Weighted clusters for the spin-1/2 XXZ model on a four-coordinated tetragonal net, J = (1, 1), Δ = 3

Spins 1/2 sit on an infinite four-coordinated tetragonal net. Its 3D cell has four sites (A1 to A4), and A4(1,0,2) is A4 shifted by (1,0,2) cells. Each cell's eight bonds form two symmetry classes:
class 1, J₁ = 1: A1–A3, A1–A4(1,0,2), A2–A3(0,−1,1), A2–A4(1,−1,0) (making chains)
class 2, J₂ = 1: A1–A2, A1–A2(0,0,1), A3–A4, A3–A4(0,0,1) (making chains)
H = Σ J (SˣᵢSˣⱼ + SʸᵢSʸⱼ + Δ SᶻᵢSᶻⱼ) counts each bond once, with Δ = 3 and ħ = 1. Bound the ground-state energy per site, e.

Bounds are rounded outwards (lower ones down, upper ones up). Unless stated otherwise, gaps and percentages come from the printed numbers.

Let t₁, t₂ be the means of ⟨SˣSˣ + SʸSʸ⟩ over each class and z₁, z₂ those of ⟨SᶻSᶻ⟩ over each class. Then e = t₁ + t₂ + 3z₁ + 3z₂. One bond splits by its total Sᶻ, with levels −1.25, −0.25, 0.75. Term by term, e ≥ −2 × 1.25 = −2.5000.

Any state bounds e from above. These repeat a unit along the given cell vectors, perhaps with commuting or disjoint gates on top, so that interval arithmetic can evaluate them on the infinite lattice.
optimized unit | repeated by | e ≤
eight unentangled spins | (1,1,0) (1,−1,0) (0,0,1) | −1.5 + 10⁻⁶
eight spins with 16 commuting gates exp(−iθSᶻSᶻ), one a bond, in local axes | (1,1,0) (1,−1,0) (0,0,1) | −1.5542
one 16-site cluster | (1,1,1) (1,−1,1) (0,0,2) | −1.5310
one 16-site cluster joined by four 4-site gates | (1,1,1) (1,−1,1) (0,0,2) | −1.5498

For Anderson's cluster bound, spread one cell's total couplings, 4 for t₁, 4 for t₂, 12 for z₁ and 12 for z₂, over the matching terms in a cluster, to make an operator W. Averaged over its symmetry copies, ⟨W⟩ = 4e in the ground state, so e ≥ λ/4 for its lowest eigenvalue λ. The weights can be tuned, and other terms added with weights that cancel over equivalent places, since neither changes that average. These are six of 50 clusters tried with tuned weights, each the best trade-off of bound and simplicity in its size range, except V, picked as a weaker contrast:
I, A1 with its four neighbours: A1, A2, A2(0,0,1), A3, A4(1,0,2)
II, a class-2 bond with its six neighbours: A1, A2, A1(0,0,−1), A2(0,0,1), A3, A3(0,−1,1), A4(1,−1,0), A4(1,0,2)
III, a class-1 bond with its six neighbours and two further sites: A1, A3, A2, A4(0,0,1), A4, A2(0,0,1), A2(0,1,−1), A4(1,0,2), A1(−1,0,−1), A3(0,−1,1)
IV, a class-1 bond with its six neighbours and four further sites: A1, A3, A2, A4(0,0,1), A4, A2(0,0,1), A2(0,1,−1), A4(1,0,2), A1(0,0,−1), A3(0,0,1), A1(−1,0,−1), A3(0,−1,1)
V, a decagon with two of its 20 neighbours: A1, A2, A1(0,0,−1), A4(1,0,1), A3(1,0,0), A4(1,0,0), A2(0,1,0), A3(0,0,1), A4(0,0,1), A3, A2(0,1,1), A2(0,1,−1)
VI, a class-1 bond with its six neighbours and six further sites: A1, A3, A2, A4(0,0,1), A4, A2(0,0,1), A2(0,1,−1), A4(1,0,2), A1(0,0,−1), A3(0,0,1), A1(−1,0,−1), A3(0,−1,1), A1(0,1,−1), A3(1,0,1)

The table has certified lower bounds on e, with the number of free weights in brackets. The gap is from a row's best bound to the best trial state's energy, relative to that energy's magnitude, 1.5542.
cluster | sites | bonds by class | equal weights | tuned weights | added pair terms | added four-site terms | gap | seconds
I | 5 | 2+2 | −1.6062 | none free | none free | none free | 3.3% | <0.1
II | 8 | 4+3 | −1.5987 | −1.5763 (4) | −1.5752 (8) | −1.5750 (30) | 1.3% | 0.5
III | 10 | 5+4 | −1.6320 | −1.5699 (6) | −1.5594 (12) | not run | 0.33% | 0.9
IV | 12 | 5+6 | −1.6196 | −1.5642 (8) | −1.5576 (22) | not run | 0.22% | 4
V | 12 | 6+6 | −1.6446 | −1.6199 (8) | −1.5989 (40) | not run | 2.9% | 3
VI | 14 | 5+8 | −1.6363 | −1.5638 (10) | −1.5570 (36) | not run | 0.18% | 38
On VI, tuned weights close 88% of the gap from −1.6363 and added pair terms 8.3%. The 10 sites of III beat the 12 of V by 0.0395.

Number the sites of IV from 1 to 12. Each row's terms share its weight evenly.
for | terms | equal weight | mean in a ground state of that W | tuned weight
t₁ | 1–2 | 0.8 | −0.059 | 0.9
t₁ | 1–8, 2–7 | 1.6 | −0.127 | 2.4
t₁ | 3–12, 4–11 | 1.6 | −0.183 | 0.7
t₂ | 1–3, 2–4 | 4/3 | −0.053 | 1.3
t₂ | 1–6, 2–5 | 4/3 | −0.099 | 2.1
t₂ | 3–9, 4–10 | 4/3 | −0.139 | 0.6
z₁ | 1–2 | 2.4 | −0.222 | 11.6
z₁ | 1–8, 2–7 | 4.8 | −0.241 | 0.4
z₁ | 3–12, 4–11 | 4.8 | −0.238 | 0
z₂ | 1–3, 2–4 | 4 | −0.210 | 11.4
z₂ | 1–6, 2–5 | 4 | −0.238 | 0.6
z₂ | 3–9, 4–10 | 4 | −0.231 | 0
Equal weights let t₁ be −0.183 on 3–12 but −0.059 on the equivalent 1–2. Tuning gives these two terms the weights 0.35 and 0.90, and both means become −0.071 in a mixture of the tuned W's lowest states. For total Sᶻ = 0, 1, 2, 3, 4, W's lowest levels are −6.2581, −6.2571, −6.2360, −6.1263, −5.9509, and no other sector goes below the least of them. With these rounded weights, interval Cholesky factorization proves W ≥ −6.2582, so e ≥ −1.5646. The table's −1.5642 comes from a separate certificate, with the weights tuned to seven decimals.

That optimum still tells apart operators that the lattice makes equivalent. Added terms equalize the sets (a), (b) and (c) in turn, each the best of up to four tried, using six of the 14 further free weights.
set | added terms | mean just before its turn | weight
(a) | Sᶻ₁Sᶻ₄, Sᶻ₂Sᶻ₃ | 0.235 | 3.01
(a) | Sᶻ₁Sᶻ₁₂, Sᶻ₂Sᶻ₁₁ | 0.231 | −5.84
(a) | Sᶻ₆Sᶻ₈, Sᶻ₅Sᶻ₇ | 0.240 | 2.19
(a) | Sᶻ₆Sᶻ₁₀, Sᶻ₅Sᶻ₉ | 0.239 | 0.64
(b) | Sᶻ₁Sᶻ₁₀, Sᶻ₂Sᶻ₉ | −0.233 | 2.42
(b) | Sᶻ₆Sᶻ₁₂, Sᶻ₅Sᶻ₁₁ | −0.239 | −2.42
(c) | Sᶻ₁Sᶻ₅, Sᶻ₂Sᶻ₆ | 0.236 | −0.86
(c) | Sᶻ₃Sᶻ₈, Sᶻ₄Sᶻ₇ | 0.236 | 0.3
(c) | Sᶻ₉Sᶻ₁₂, Sᶻ₁₀Sᶻ₁₁ | 0.245 | 0.56
The twelve earlier weights are now 1.28, 2.35, 0.37, 1.75, 2.06, 0.19, 11.76, 2.89, −2.65, 8.17, 4.95, −1.12. With this rounding, W ≥ −6.2330, so e ≥ −1.5583, a gain of 0.0063. With unrounded weights, the three steps bring 84%, 10% and 7% of the gain (101% in all, owing to rounding). The table's −1.5576 comes from a separate certificate, with all 22 free weights tuned to seven decimals.

The best lower bound is the table's entry for VI with added pair terms, whose certificate isn't printed. So −1.5570 ≤ e ≤ −1.5542, which is 0.0542 to 0.0570 below the unentangled state's −1.5. Quantum Monte Carlo on 768 sites at temperature 1/40 gives an uncertified −1.5550 ± 0.0002.
uncertified mean | optimum of cluster VI | best trial state | difference × coefficient in e
t₁ | −0.0585 | −0.0530 | 0.0055
t₂ | −0.0583 | −0.0530 | 0.0053
z₁ | −0.2400 | −0.2414 | −0.0042
z₂ | −0.2400 | −0.2414 | −0.0042
The last column adds up to 0.0024, which differs from cluster VI's gap of 0.0028 owing to rounding.

Retuning cluster IV, without added terms, at other values of Δ gives these bounds, beside its uncertified means:
Δ | e ≥ | t₁ | t₂ | z₁ | z₂
0 | −0.5780 | −0.29 | −0.28 | −0.06 | −0.05
1 | −0.7357 | −0.25 | −0.24 | −0.12 | −0.12
2 | −1.1013 | −0.12 | −0.10 | −0.22 | −0.22
4 | −2.0473 | −0.05 | −0.04 | −0.24 | −0.24
5 | −2.5375 | −0.04 | −0.04 | −0.25 | −0.25
7 | −3.5266 | −0.03 | −0.02 | −0.25 | −0.25
Used as a trial state at another Δ, the original ground state has energy e + (z₁ + z₂)(Δ − 3), which can't be below that row's bound. Since e ≤ −1.5542, Δ = 5 gives z₁ + z₂ ≥ (−2.5375 + 1.5542)/2 ≥ −0.492 and Δ = 2 gives z₁ + z₂ ≤ (−1.1013 + 1.5542)/(−1) ≤ −0.452.